Ising ring of five spins with a mode that reaches one spin

With Pauli matrices X, Y, Z, and no cut-off on the quanta, whose energy is the unit,
H = h + a†a + gV(a + a†), g = 1.5,
h = 0.5(X₁ + X₂ + X₃ + X₄ + X₅) + 0.5(Z₁Z₂ + Z₁Z₅ + Z₂Z₃ + Z₃Z₄ + Z₄Z₅),
V = Z₅.
Enclose the lowest energy E.

Bounds are rounded outwards (lower ones down, upper ones up). Gaps come from the printed numbers.

h has the lowest level −3.078. With |A|² = A†A, dropping |a + gV|² leaves h − 2.25V² ≥ −5.328, where
V² = 1.
The bound ignores the commutators
C = [h, V] = −iY₅,
D = [V, C] = −2X₅,
C†C = 1.

Eigenstates have ⟨[H, Va]⟩ = ⟨(C − V)a − gV²⟩ = 0. Adding cg times this and its adjoint turns the square into |a + g(1 − c)V − gcC|², and leaves h − g²[(1 + c²)V² − c(1 − c)D + c²C†C]. Its lowest level, a lower bound on E for any c, is at least −5.228 at c = 0.03, −5.173 at 0.05, −5.078 at 0.1, −5.122 at 0.15 and −5.295 at 0.2 (near the best of eleven values tried, 10 ms in all). For c = 0.1 the operator is
h − 2.2725V² + 0.2025D − 0.0225C†C = −2.295 + 0.5(X₁ + X₂ + X₃ + X₄) + 0.095X₅ + 0.5(Z₁Z₂ + Z₁Z₅ + Z₂Z₃ + Z₃Z₄ + Z₄Z₅).

The adiabatic bound works with the coordinate q = (a + a†)/2 instead. The zero-point energy of an oscillator of frequency κ gives a†a ≥ (1 − κ²)q² − (1 − κ)/2, and what is left can be minimized at each q. The lowest level of h + 3qV is concave in q, so it lies above its chords, and its slope is at most 3 in size. At q = 0, ±0.25, …, ±1.75 it is at least −3.078, −3.579, −4.29, −5.023, −5.764, −6.508, −7.254, −8.001. With κ = 0.1 the worst piece is −2.772 − 2.988q + 0.99q² − 0.45, at q ≈ 1.509, so E ≥ −5.477. A finer and wider grid gives −5.476 at κ = 0.1, and a coherent state at q = 1.5 gives E ≤ −5.003.

Ritz gives −3.955 with 1 quantum, −4.423 with 2, −4.861 with 4 and −5.0065 with 8. From below, E ≥ x if every 32×32 pivot Fₙ = h + n − x − (n + 1)g²VFₙ₊₁⁻¹V is positive, where a completed square shows Fₙ ≥ n/2 for large n. With that and Ritz at 26 quanta, E is in [−5.0090534, −5.0090533] (80 ms). Relative to the shift from h's level (≈ 1.93) the gaps are 17% (square), 3.6% (commutator) and 24% (adiabatic).

uncertified means | h | D
lowest level at c = 0 | −3.08 | 1.63
at c = 0.1 | −3.03 | 1.22
Ritz state, with ⟨a†a⟩ ≈ 2.2 | −2.78 | 0.23

As g varies, with the lower bounds on the left:
g | square | commutator (c) | adiabatic (κ) | E | coherent state
0.375 | −3.219 | −3.194 (0.2) | −3.284 (0.7) | [−3.165, −3.164] | −3.077
0.75 | −3.641 | −3.545 (0.2) | −3.765 (0.35) | [−3.463, −3.462] | −3.367
1.125 | −4.344 | −4.150 (0.2) | −4.486 (0.2) | [−4.065, −4.064] | −4.034
1.5 | −5.328 | −5.078 (0.1) | −5.476 (0.1) | [−5.010, −5.009] | −5.003
2.25 | −8.141 | −7.827 (0.05) | −8.291 (0.05) | [−7.804, −7.803] | −7.800
3 | −12.078 | −11.758 (0.03) | −12.233 (0.05) | [−11.736, −11.735] | −11.735